A copper complex with 22 nuclei, in a field

An electron spin 1/2 has H = 200 Sᶻ + Σ A S·I (model values, MHz) with 8 × ³¹P (I = 1/2, A = 20), 1 × ¹H (I = 1/2, A = 15), 4 × ¹⁴N (I = 1, A = 8), 8 × ¹H (I = 1/2, A = −5) and 1 × ⁶³Cu (I = 3/2, A = −60). Bound the lowest energy E at M = Sᶻ + Σ Iᶻ = −17/2, −1/2 and 21/2.

Bounds are rounded outwards (lower ones down, upper ones up), and the pieces' minima and the coefficients in Hψ/ψ are rounded down. Gains and percentages come from the printed bounds.

A star of bonds has no sign problem, so by Perron–Frobenius each group's total spin K is maximal in the lowest state, K = (4, 1/2, 4, 4, 3/2). Give each a piece A S·K + βSᶻ − μm, with m = Sᶻ + Kᶻ. These sum to H − μM if Σβ = 200 + 4μ, and then E ≥ μM + the sum of their minima. Their lower Breit–Rabi levels are −A/4 − μm − ½√(A²(K+½)² + 2Aβm + β²), or AK/2 ± β/2 − μm in the stretched states m = ±(K+½). With μ = 0, β = (109, 47, 44, 0, 0) gives E ≥ −98.863 − 28.418 − 39.736 − 10.000 − 45.000 = −222.017 at every M.

Barta's bound is E ≥ min Hψ/ψ for any ψ > 0, with the off-diagonal elements made negative. View a group as 2K qubits with n up, and take ψ = Π zⁿ. To the diagonal energy, flip-flops add −Σ|A|z(2K − n)/2 with the electron up, and −Σ|A|n/(2z) with it down.

M = −17/2. The basis state Sᶻ = −1/2, Kᶻ = (2, −1/2, −4, −4, −3/2) gives E ≤ −(200 + 20×2 − 15×1/2 − 8×4 + 5×4 + 60×3/2)/2 = −155.25. With μ = −8.5 the minima are:
  A = 20, β = 144, at m = −1/2: −5 − 4.25 − ½√(90² − 2880 + 144²) ≥ −89.805
  A = 15, β = 22, at m = 0: −3.75 − ½√(15² + 22²) ≥ −17.064
  A = 8, β = 52, at m = −9/2 (stretched): 16 − 26 − 38.25 ≥ −48.250
  A = −5, β = −24, at m = −7/2: 1.25 − 29.75 − ½√(22.5² − 840 + 24²) ≥ −36.283
  A = −60, β = −28, at m = −2 (stretched): −45 + 14 − 17 ≥ −48.000
So E ≥ −89.805 − 17.064 − 48.250 − 36.283 − 48.000 + 72.25 = −167.152. With z = (2.04, 1.01, 0.367, 0.144, 0.929), Hψ/ψ is at least:
  electron up, Σn = 5: −173.759 + 30.4n₁ + 15.075n₂ + 5.468n₃ − 2.14n₄ − 2.13n₅, least at (0, 0, 0, 5, 0): −184.459
  electron down, Σn = 6: −95.25 − 14.902n₁ − 14.926n₂ − 14.9n₃ − 14.862n₄ − 2.293n₅, least at (5, 1, 0, 0, 0): −184.686
So E ≥ −184.686 by Barta. Diagonalizing 212 states certifies [−164.8132, −164.8131], with ⟨Kᶻ⟩ ≈ (1.34, −0.21, −3.78, −3.98, −1.41).

M = −1/2. The basis state Sᶻ = −1/2, Kᶻ = (4, 1/2, 1, −4, −3/2) gives E ≤ −(200 + 20×4 + 15×1/2 + 8×1 + 5×4 + 60×3/2)/2 = −202.75. With μ = −3.7 the minima are:
  A = 20, β = 81.7, at m = 7/2: −5 + 12.95 − ½√(90² + 11438 + 81.7²) ≥ −73.002
  A = 15, β = 40.5, at m = 0: −3.75 − ½√(15² + 40.5²) ≥ −25.345
  A = 8, β = 92.2, at m = 1/2: −2 + 1.85 − ½√(36² + 737.6 + 92.2²) ≥ −51.469
  A = −5, β = −15.6, at m = −9/2 (stretched): −10 + 7.8 − 16.65 ≥ −18.850
  A = −60, β = −13.6, at m = −1: 15 − 3.7 − ½√(120² − 1632 + 13.6²) ≥ −45.606
So E ≥ −73.002 − 25.345 − 51.469 − 18.850 − 45.606 + 1.85 = −212.422. With z = (2.2, 2.2, 2, 1, 1), Hψ/ψ is at least:
  electron up, Σn = 13: −271.25 + 32n₁ + 24n₂ + 12n₃, least at (0, 0, 2, 8, 3): −247.25
  electron down, Σn = 14: −95.25 − 14.546n₁ − 10.91n₂ − 6n₃, least at (8, 1, 5, 0, 0): −252.528
So E ≥ −252.528 by Barta. Diagonalizing 944 states certifies [−207.078, −207.077], with ⟨Kᶻ⟩ ≈ (3.83, 0.47, 1.13, −3.98, −1.46).

M = 21/2. The basis state Sᶻ = −1/2, Kᶻ = (4, 1/2, 4, 4, −3/2) gives E ≤ −(200 + 20×4 + 15×1/2 + 8×4 − 5×4 + 60×3/2)/2 = −194.75. With μ = 3.2 the minima are:
  A = 20, β = 76, at m = 7/2: −5 − 11.2 − ½√(90² + 10640 + 76²) ≥ −94.488
  A = 15, β = 39, at m = 0: −3.75 − ½√(15² + 39²) ≥ −24.643
  A = 8, β = 30, at m = 7/2: −2 − 11.2 − ½√(36² + 1680 + 30²) ≥ −44.329
  A = −5, β = 53.8, at m = 7/2: 1.25 − 11.2 − ½√(22.5² − 1883 + 53.8²) ≥ −29.429
  A = −60, β = 14, at m = −2 (stretched): −45 − 7 + 6.4 ≥ −45.600
So E ≥ −94.488 − 24.643 − 44.329 − 29.429 − 45.600 + 33.6 = −204.889. With z = (6.86, 9.48, 18.6, 32.4, 1.09), Hψ/ψ is at least:
  electron up, Σn = 24: −1865.95 + 78.6n₁ + 78.6n₂ + 78.4n₃ + 78.5n₄ + 2.7n₅, least at (5, 0, 8, 8, 3): −209.65
  electron down, Σn = 25: −95.25 − 11.458n₁ − 8.292n₂ − 4.216n₃ + 2.422n₄ + 2.477n₅, least at (8, 1, 8, 8, 0): −209.558
So E ≥ −209.65 by Barta. Diagonalizing 84 states certifies [−198.1162, −198.1161], with ⟨Kᶻ⟩ ≈ (3.97, 0.50, 3.99, 4.00, −1.48).

Each bound's distance from the upper end of E's enclosure, relative to that end's gain below the basis state. The last two bounds optimize a log ψ that is quadratic in the n's:
M | gain | pieces | Barta | quadratic, lower | quadratic, upper
−17/2 | 9.5631 | 24% | 208% | −164.894 (0.85%) | −164.8113 (0.019%)
−1/2 | 4.327 | 124% | 1050% | −209.11 (47%) | −207.034 (0.99%)
21/2 | 3.3661 | 201% | 343% | −198.1207 (0.14%) | −198.1155 (0.018%)